Onsager's bound for 120 ions in an anisotropic harmonic trap

120 classical point ions move in three dimensions, each of charge q = 1. A pair at distance r has the energy qq′/r, and the trap gives each particle (x² + 2y² + 16z²)/2. Enclose the lowest energy E₀.

Bounds are rounded outwards (lower ones down, upper ones up), and the balanced spring constants down. Gaps come from the printed bounds.

Onsager's idea is to smear each charge over a ball of radius a. By Newton's theorem that can only lower the repulsions, and it adds the self-energy 3q²/(5a). The result is a charged fluid, whose energy is convex in its density, so it can't lie below the fluid's equilibrium.

The fluid. A uniform ellipsoid with charge Q = 120 cancels the trap if its semi-axes have the product 3Q/19 = 360/19 and its depolarizing factors are 1/19, 2/19 and 16/19. The semi-axes X, Y, Z = 7.05649, 4.36, 0.61585 balance spring constants of 0.99999, 1.99999, 15.99994, just below the true ones, which keeps the bound valid. Its energy is 0.9Q² R_F(X², Y², Z²) = 12960 × 0.260782 ≈ 3379.73, with Carlson's elliptic integral.

Smearing also raises a particle's trap energy by (19/10)qa². The two costs are least at a³ = (3/19)q, when the ball has the fluid's density, and then total 0.9q²/a. So a = 0.5405, and with the unrounded a each particle costs 1.66515. Subtracting 199.82 gives E₀ ≥ 3179.91.

The best of 300 numerical descents gives 3179.91 ≤ E₀ ≤ 3185.92. Smearing adds 7.011 to each of its second moments Σqx², which the table compares with the fluid's.
axis | fluid's edge | farthest particle | fluid's moment | crystal's | smeared crystal's
x | 7.06 | 6.23 | 1195 | 1186 | 1193
y | 4.36 | 3.65 | 456.2 | 447.0 | 454.0
z | 0.62 | 0.30 | 9.103 | 2.731 | 9.742

Overlapping balls account for 8.9% of the gap (uncertified, from unrounded values): 324 pairs within 1.08, the closest at 0.82. The rest is the smeared crystal's energy above the fluid's. Relative to the correlation energy, 193.8, by which the crystal undercuts the 3379.73 of the fluid, the gap is 3.1%. Other shapes, each at its best size, do no better:
smearing | lower bound | gap
hollow spheres | 3169.9 | 8.3%
Gaussian clouds | 3173.1 | 6.6%

By the virial theorem the trap holds a third of E₀, so in any ground state its energy is between 1059.97 and 1061.98.